Charge transfer with four strictly correlated electrons on 8 sites of a square lattice

A finite lattice model has four electrons, at most one per site. The sites are A (1,0), B (0,1), C (1,1), D (0,2), E (1,2), F (2,2), G (1,3), H (1,4):

    A
  B C
  D E F
    G
    H

The Coulomb pair energy 60/r is rounded to w = 60, 42, 30, 27, 20, 19, 15 at squared distances r² = 1, 2, 4, 5, 9, 10, 16. For 0 ≤ x ≤ 0.7 the mean occupations are ρ = A 0.5, B 0.1 + x, C 0.2 + x, D 0.7 − x, E 1 − x, F 0.9 − x, G 0.5, H 0.1 + x. A plan is a mixture of configurations (lists of occupied sites) with these means, and V(x) is the least mean repulsion of any plan.

The pair energies are
   B  C  D  E  F  G  H
A 42 60 27 30 27 20 15
B    60 60 42 27 27 19
C       42 60 42 30 20
D          60 30 42 27
E             60 60 30
F                42 27
G                   60

Lower bounds. For a potential u on the sites, let c be the least of repulsion minus summed u over the 70 configurations. Averaging over a plan gives V(x) ≥ c + Σ u_i ρ_i(x), a line of slope u_B + u_C + u_H − u_D − u_E − u_F. Each u below is optimal at the stated x, and a configuration that attains c is in brackets.
1. At x = 0, u = (0, 19, 55, 55, 121, 55, 60, 0) has c = 234 − 231 = 3 (ADEF) and Σuρ = 251.9 − 157x, so V ≥ 254.9 − 157x.
2. At x = 0.7, u = (23, 34, 71, 16, 43, 12, 33, 0) has c = 239 − 161 = 78 (ABCG) and Σuρ = 110.6 + 34x, so V ≥ 188.6 + 34x.
3. Lines 1 and 2 cross at x ≈ 0.35, where u = (26, 42, 79, 48, 102, 50, 43, 0) has c = 228 − 220 = 8 (ABEF) and Σuρ = 235.1 − 79x, so V ≥ 243.1 − 79x.
4. Lines 1 and 3 cross at x ≈ 0.15, where u = (11, 30, 64, 48, 112, 48, 53, 0) has c = 221 − 206 = 15 (ABEG) and Σuρ = 236.6 − 114x, so V ≥ 251.6 − 114x.
5. Lines 2 and 3 cross at x ≈ 0.48, where u = (0, 16, 53, 16, 60, 16, 45, 4) has c = 178 − 80 = 98 (ABEH) and Σuρ = 120.7 − 19x, so V ≥ 218.7 − 19x.
6. Lines 1 and 4 cross at x ≈ 0.08, where u = (0, 19, 55, 50, 116, 50, 55, 0) has c = 234 − 216 = 18 (ADEF) and Σuρ = 236.4 − 142x, so V ≥ 254.4 − 142x.
7. Lines 3 and 4 cross at x ≈ 0.24, where u = (18, 34, 68, 45, 99, 45, 43, 0) has c = 221 − 194 = 27 (ABEG) and Σuρ = 218.5 − 87x, so V ≥ 245.5 − 87x.
8. Lines 3 and 5 cross at x ≈ 0.41, where u = (0, 16, 53, 16, 70, 24, 45, 2) has c = 221 − 131 = 90 (ABEG) and Σuρ = 137.7 − 39x, so V ≥ 227.7 − 39x.
9. Lines 2 and 5 cross at x ≈ 0.57, where u = (12, 23, 60, 16, 43, 12, 33, 0) has c = 178 − 78 = 100 (ABEH) and Σuρ = 101.8 + 12x, so V ≥ 201.8 + 12x.
10. Lines 4 and 7 cross at x ≈ 0.23, where u = (11, 27, 61, 45, 106, 45, 50, 0) has c = 221 − 194 = 27 (ABEG) and Σuρ = 223.4 − 108x, so V ≥ 250.4 − 108x.
11. Lines 3 and 8 cross at x ≈ 0.39, where u = (26, 42, 79, 42, 96, 50, 43, 0) has c = 228 − 214 = 14 (ABEF) and Σuρ = 224.9 − 67x, so V ≥ 238.9 − 67x.
12. Lines 5 and 9 cross at x ≈ 0.55, where u = (5, 16, 53, 16, 50, 12, 40, 0) has c = 178 − 71 = 107 (ABEH) and Σuρ = 106.7 − 9x, so V ≥ 213.7 − 9x.

Upper bounds. At both ends, and wherever the highest line changes, a plan attains it:
x = 0: 0.4 ADEF + 0.2 CEFG + 0.1 ADEG + 0.1 BEFG + 0.1 DEFG + 0.1 DEFH costs 0.4·234 + 0.2·294 + 0.1·239 + 0.1·258 + 0.1·294 + 0.1·234 = 254.9.
Lines 1 and 6, x = 0.5/15 = 1/30: 11/30 ADEF + 0.2 CEFG + 2/15 ADEG + 2/15 BEFG + 2/15 DEFH + 1/30 CDFG costs (11/30)·234 + 0.2·294 + (2/15)·239 + (2/15)·258 + (2/15)·234 + (1/30)·228 = 749/3.
Lines 6 and 4, x = 2.8/28 = 0.1: 0.3 ADEF + 0.2 ADEG + 0.2 BEFG + 0.2 CEFH + 0.1 CDFG costs 0.3·234 + 0.2·239 + 0.2·258 + 0.2·239 + 0.1·228 = 240.2.
Lines 4 and 10, x = 1.2/6 = 0.2: 0.2 ABEG + 0.2 ADEF + 0.2 CDFG + 0.2 CEFH + 0.1 ADEG + 0.1 BEFH costs 0.2·221 + 0.2·234 + 0.2·228 + 0.2·239 + 0.1·239 + 0.1·205 = 228.8.
Lines 10 and 7, x = 4.9/21 = 7/30: 4/15 ABEG + 7/30 CDFG + 0.2 CEFH + 1/6 ADEF + 1/15 ADEH + 1/15 BEFH costs (4/15)·221 + (7/30)·228 + 0.2·239 + (1/6)·234 + (1/15)·189 + (1/15)·205 = 225.2.
Lines 7 and 3, x = 2.4/8 = 0.3: 0.3 CDFG + 0.2 ABEG + 0.2 ABEH + 0.2 CEFH + 0.1 ADEF costs 0.3·228 + 0.2·221 + 0.2·178 + 0.2·239 + 0.1·234 = 219.4.
Lines 3 and 11, x = 4.2/12 = 0.35: 0.35 CDFG + 0.25 ABEH + 0.15 ABEG + 0.15 CEFH + 0.05 ABEF + 0.05 ACEH costs 0.35·228 + 0.25·178 + 0.15·221 + 0.15·239 + 0.05·228 + 0.05·215 = 215.45.
Lines 11 and 8, x = 11.2/28 = 0.4: 0.3 ABEH + 0.3 CDFG + 0.1 ABEG + 0.1 ACEH + 0.1 BCFG + 0.1 CEFH costs 0.3·178 + 0.3·228 + 0.1·221 + 0.1·215 + 0.1·228 + 0.1·239 = 212.1.
Lines 8 and 5, x = 9/20 = 0.45: 0.35 ABEH + 0.25 CDFG + 0.2 BCFG + 0.15 ACEH + 0.05 CEGH costs 0.35·178 + 0.25·228 + 0.2·228 + 0.15·215 + 0.05·260 = 210.15.
Lines 5 and 12, x = 5/10 = 0.5: 0.3 ABEH + 0.2 ACEH + 0.2 BCFG + 0.2 CDFG + 0.1 BCGH costs 0.3·178 + 0.2·215 + 0.2·228 + 0.2·228 + 0.1·216 = 209.2.
Lines 12 and 9, x = 11.9/21 = 17/30: 4/15 BCFG + 7/30 ABEH + 0.2 ACEH + 1/6 BCGH + 1/15 ACDG + 1/15 CDFH costs (4/15)·228 + (7/30)·178 + 0.2·215 + (1/6)·216 + (1/15)·221 + (1/15)·188 = 208.6.
Lines 9 and 2, x = 13.2/22 = 0.6: 0.2 ABEH + 0.2 ACEH + 0.2 BCFG + 0.2 BCGH + 0.1 ACDG + 0.1 BCFH costs 0.2·178 + 0.2·215 + 0.2·228 + 0.2·216 + 0.1·221 + 0.1·195 = 209.
x = 0.7: 0.3 BCGH + 0.2 ABCG + 0.2 ACEH + 0.2 BCFH + 0.1 ABEH costs 0.3·216 + 0.2·239 + 0.2·215 + 0.2·195 + 0.1·178 = 212.4.
Mixing neighbouring plans attains it in between, so V is exact throughout. Its greatest sag below its end-to-end chord is 18.51, and relative to that the largest gap was 83% with 2 lines, 25% with 3 or 4, 4.7% with 5 to 7, 3.8% with 8 and 2.4% with 9 to 11.

At a kink two potentials are optimal, so their difference stops a combination of counts n from fluctuating:
x | slope | in every optimal plan
1/30 | −157 → −142 | n(ABCH) = 1
0.1 | −142 → −114 | 13n(AB) + 11n(C) + 2n(H) − 2n(E) = 11, and also n(ABC) = 1
0.2 | −114 → −108 | n(AH) − n(E) = 0
7/30 | −108 → −87 | n(ABC) − n(EG) = 0
0.3 | −87 → −79 | 11n(C) + 8n(AB) + 5n(F) + 3n(DE) = 19, and also n(AC) = 1
0.35 | −79 → −67 | n(DE) = 1
0.4 | −67 → −39 | n(GH) = 1
0.45 | −39 → −19 | n(H) − 4n(F) − 5n(E) = −4, and also n(EF) = 1
0.5 | −19 → −9 | 5n(A) − 4n(FH) − 5n(G) − 10n(E) = −9, and also n(EG) = 1
17/30 | −9 → 12 | n(ABC) − n(EG) = 1
0.6 | 12 → 34 | n(ABC) = 2
For any bias b between −142 and −114, V(x) − bx is least at x = 0.1.